Free energy of a five-colour plaquette model on the square lattice

Each site of the infinite square lattice has one of the colours a, b, c, d, e. Counting the distinct colours in it, each 2×2 block has Boltzmann weight 1 with one colour; 2 with two colours, three colours or four colours. Bound κ = lim Z^(1/N), where Z sums these weights on a rectangle of N sites with free boundaries. The free energy per site is −kT ln κ.

Bounds are rounded outwards (lower ones down, upper ones up). Gaps and percentages come from the printed numbers.

Let λₙ and μₙ be the growth factors of Z per row on an open strip and on a cylinder, with rows of n sites. Building Z column by column instead uses a matrix S that is symmetric, because the weights are mirror symmetric. Rayleigh's principle for S, with half of a strip as trial vector, gives κ^(n−m) ≥ λₙ/λₘ for odd m < n, and tr Sⁿ gives κⁿ ≤ μₙ for even n (Calkin–Wilf).

Each growth factor is the top eigenvalue of a transfer matrix T. Rows equivalent under spatial symmetry or any permutation of the states form one class, as do those joined by a slash, which continue alike. Entry (i, j) sums the weights of all rows of class j that can follow one of class i.

Strip of 1, on a alone: λ₁ = 5.
Strip of 2, on aa, ab: T = [9 40; 10 40], so λ₂ = (49 + √2561)/2 ≈ 49.803.
Cylinder of 2, joined both ways round, on aa, ab: T = [17 80; 20 80], so μ₂ = (97 + √10369)/2 ≈ 99.414.
Strip of 3, on aaa, aab, aba/abc: T = [17 144 320; 18 152 320; 20 160 320] has the characteristic factor x³ − 489x² − 3528x + 2560, so λ₃ ≈ 496.10.
Cylinder of 3, on aaa, aab, abc: T = [33 432 480; 36 464 480; 40 480 480] maps (52, 54, 55) to (51444, 53328, 54400), so 53328/54 ≤ μ₃ ≤ 51444/52. Numerically, μ₃ ≈ 988.37.
Strip of 4, on aaaa, aaab, aaba/aabc, aabb, abab/abac/abca/abcd, abba/abbc: T = [33 272 1152 128 2560 576; 34 280 1216 144 2560 576; 36 304 1216 144 2560 640; 32 288 1152 130 2560 640; 40 320 1280 160 2560 640; 36 288 1280 160 2560 576] maps (51, 52, 53, 52, 54, 53) to (252307, 256998, 261740, 256584, 267000, 261740), so 256584/52 ≤ λ₄ ≤ 252307/51. Numerically, λ₄ ≈ 4941.8.
Cylinder of 4, on aaaa, aaab, aabb, aabc, abab/abac/abcd: T = [65 1088 512 3456 4160; 68 1168 576 3648 4160; 64 1152 580 3648 4160; 72 1216 608 3744 4160; 80 1280 640 3840 4160] maps (52, 54, 54, 55, 56) to (512820, 531312, 530456, 541120, 552000), so 530456/54 ≤ μ₄ ≤ 512820/52. Numerically, μ₄ ≈ 9845.8.

Each eigenvalue lies between a Rayleigh quotient and the largest ratio (Tv)ᵢ/vᵢ of a positive vector (Collatz–Wielandt), and what follows uses those enclosures unrounded, or the exact values. The table takes the best m, and gives the least gap so far in ln κ over the estimated entropy, Δ ≈ 1.61 per site. The time at n = 5 includes finding μ₅.
n | m | κ ≥ | κ ≤ | gap/Δ | time
2 | 1 | 9.9606 | 9.9707 | 0.063% | <0.01 s
3 | 1 | 9.9609 | – | 0.061% | <0.01 s
4 | 3 | 9.9612269 | 9.9612293 | 1.5×10⁻⁵% | 0.02 s
5 | 3 | 9.9612269 | – | 1.5×10⁻⁵% | 0.1 s
6 | 5 | 9.96122705224 | 9.96122705311 | 5.4×10⁻⁹% | 0.6 s

Parity matters here: λ₃/λ₂ = 9.9612361 exceeds κ and μ₃^(1/3) = 9.96109 is below κ. In ln κ, the row n = 4 lies 9.5×10⁻⁷% of Δ below the best lower bound and 1.4×10⁻⁵% above the best upper one, whereas the naive λ₄^(1/4) = 8.384 lies 11% below the lower.

Altogether 2.298700262024 ≤ ln κ ≤ 2.298700262112. Averaging each interaction independently, like Pauling, gives κ ≈ 5 × 249/125 = 9.9600, whose logarithm lies 0.0077% of Δ below the lower bound.